Sturmian bounds for H₈⁷⁺ as an uneven chain

Nuclei 1–8, each of charge 1, are fixed on the z axis at 0, 0.9, 1.5, 2.4, 3, 3.9, 4.5 and 5.4. An electron in ℝ³, at distances r₁, …, r₈ from them, has H = −½Δ − 1/r₁ − … − 1/r₈ in atomic units. We enclose its ground energy E.

Bounds are rounded outwards (lower ones down, upper ones up), and the ratios Mv/v up for E's lower bound and down for its upper one. Gaps and percentages of −E come from the printed bounds.

The point group D∞h makes the sites within {1,8}, {2,7}, {3,6} and {4,5} equivalent. The table gives the distances Rᵢⱼ, the potential of the other charges Zⱼ, and ⟨H⟩ (rounded up) in each nucleus's own 1s orbital. Distances, overlaps and matrices are shown rounded, but used unrounded.
site | to 1 | to 2 | to 3 | to 4 | to 5 | to 6 | to 7 | to 8 | Σ Zⱼ/Rᵢⱼ | 1s energy
1 | 0 | 0.9 | 1.5 | 2.4 | 3 | 3.9 | 4.5 | 5.4 | 3.19 | −3.24
2 | 0.9 | 0 | 0.6 | 1.5 | 2.1 | 3 | 3.6 | 4.5 | 4.75 | −3.99
3 | 1.5 | 0.6 | 0 | 0.9 | 1.5 | 2.4 | 3 | 3.9 | 5.12 | −4.28
4 | 2.4 | 1.5 | 0.9 | 0 | 0.6 | 1.5 | 2.1 | 3 | 5.34 | −4.48
Site 4 gives E ≤ −4.48, and merging all 8 units of charge gives E ≥ −32.

In the inner product of −½Δ + k²/2, k/rᵢ = Σₙ Pᵢₙ/n, where Pᵢₙ projects on the n² Sturmians of shell n about site i (hydrogen orbitals, all with exponent k). So H ≥ −k²/2 exactly when K = Σ ZᵢPᵢₙ/n is at most k (Birman–Schwinger). Past shell N, replacing 1/n by 1/(N+1) raises K and gives a lower bound on E, while replacing it by 0 gives an upper bound. As Σₙ Pᵢₙ = 1, either leaves a finite matrix.

For N = 1, K ≤ 4 + ½Σ ZᵢPᵢ₁, and that sum's nonzero eigenvalues are those of Mᵢⱼ = S(Rᵢⱼ)Zⱼ, with the overlap S(R) = (1+kR)e^(−kR). For a positive v, the top one lies between the least and greatest (Mv)ᵢ/vᵢ (Collatz–Wielandt). At k = 4.7, S(0.6) = 0.228, S(0.9) = 0.076, S(1.5) = 0.0070, S(2.1) = 0.00056 and the rest are under 0.0005. Here are M, with its columns summed over equivalent sites, and a v:
M | 1,8 | 2,7 | 3,6 | 4,5 | v | Mv/v
1 | 1.000 | 0.076 | 0.007 | <0.001 | 1 | 1.084
2 | 0.076 | 1.000 | 0.228 | 0.008 | 1 | 1.312
3 | 0.007 | 0.228 | 1.000 | 0.083 | 1 | 1.318
4 | <0.001 | 0.008 | 0.083 | 1.228 | 1 | 1.319
So K ≤ 4 + 1.319/2 ≤ 4.7, and E ≥ −11.045.
For the upper bound, K ≥ Σ ZᵢPᵢ₁. At k = 2.2, S(0.6) = 0.620, S(0.9) = 0.411, S(1.5) = 0.159, S(2.1) = 0.055, S(2.4) = 0.032, S(3) = 0.010, S(3.6) = 0.0032, S(3.9) = 0.0018, S(4.5) = 0.00055 and the rest are under 0.0005. Here are M, with its columns summed over equivalent sites, and a v:
M | 1,8 | 2,7 | 3,6 | 4,5 | v | Mv/v
1 | 1.000 | 0.412 | 0.160 | 0.042 | 1 | 3.089
2 | 0.412 | 1.003 | 0.630 | 0.214 | 3 | 2.337
3 | 0.160 | 0.630 | 1.032 | 0.570 | 4 | 2.257
4 | 0.042 | 0.214 | 0.570 | 1.620 | 5 | 2.212
So K reaches 2.212 ≥ 2.2, and E ≤ −2.42.

More shells, with k tuned, give these bounds in interval arithmetic. Only functions invariant under D∞h are needed, as the ground state is positive.
N | functions | tail 8/(N+1) | lower | upper | gap/(−E) | time
1 | 4 | 4 | −10.9 | −2.5 | 156% | 20 ms
2 | 12 | 8/3 | −7.09 | −3.40 | 69% | 20 ms
3 | 24 | 2 | −6.05 | −4.16 | 35% | 20 ms
4 | 40 | 8/5 | −5.66 | −4.62 | 19% | 20 ms
6 | 84 | 8/7 | −5.44 | −5.14 | 5.6% | 30 ms
8 | 144 | 8/9 | −5.393 | −5.308 | 1.6% | 40 ms
12 | 312 | 8/13 | −5.378 | −5.360 | 0.34% | 70 ms
16 | 544 | 8/17 | −5.3746 | −5.3683 | 0.12% | 0.2 s
20 | 840 | 8/21 | −5.3737 | −5.3705 | 0.060% | 0.5 s
From N = 12 to 20 the gap falls like N^−3.4. The upper bound passes site 4's −4.48 by N = 4. An uncertified Ritz calculation in 380 Gaussians gives −5.3725.

A cut only misprices the weight beyond it. Here, uncertified, are the N = 20 trial state's weights ⟨Pᵢₙ⟩ in percent, the Gaussians' ⟨1/rᵢ⟩ = −∂E/∂Zᵢ, and the same derivative of the N = 2 lower bound.
site | n=1 | 2 | 3 | 4 | 5 | 6 | 7 | 8 | n>8 | ⟨1/rᵢ⟩ | at N=2
1 | 0.5 | 2.8 | 8.3 | 14.8 | 18.9 | 19.0 | 14.4 | 8.4 | 12.9 | 0.411 | 1.06
2 | 7.4 | 13.6 | 19.4 | 21.0 | 17.6 | 9.7 | 4.7 | 2.4 | 4.2 | 0.678 | 1.35
3 | 19.3 | 22.3 | 25.2 | 16.2 | 8.8 | 3.6 | 1.9 | 0.9 | 1.8 | 0.960 | 1.53
4 | 42.9 | 31.5 | 17.0 | 3.9 | 3.2 | 0.2 | 0.6 | 0.2 | 0.5 | 1.38 | 1.81
So ⟨−½Δ⟩ ≈ −5.372 + 2×0.411 + 2×0.678 + 2×0.960 + 2×1.38 ≈ 1.5. Cutting only some sites from 20 shells to 2 drops the lower bound from −5.374 to −6.068 for {1,8} (13% of −E), −5.754 for {2,7} (7.1%), −5.570 for {3,6} (3.6%) and −5.438 for {4,5} (1.2%).

Taking one nucleus away, with the others fixed, releases its repulsion less the rise in E:
removed | N | new E | repulsion lost | net energy released
1 | 16 | [−4.9992, −4.9948] | [3.1915, 3.1916] | [2.8126, 2.8203]
2 | 16 | [−4.8433, −4.8374] | [4.7539, 4.7540] | [4.2176, 4.2268]
3 | 16 | [−4.6848, −4.6777] | [5.1175, 5.1176] | [4.421, 4.432]
4 | 16 | [−4.3452, −4.3362] | [5.3373, 5.3374] | [4.299, 4.313]
Losing nucleus 3 provably releases most among these.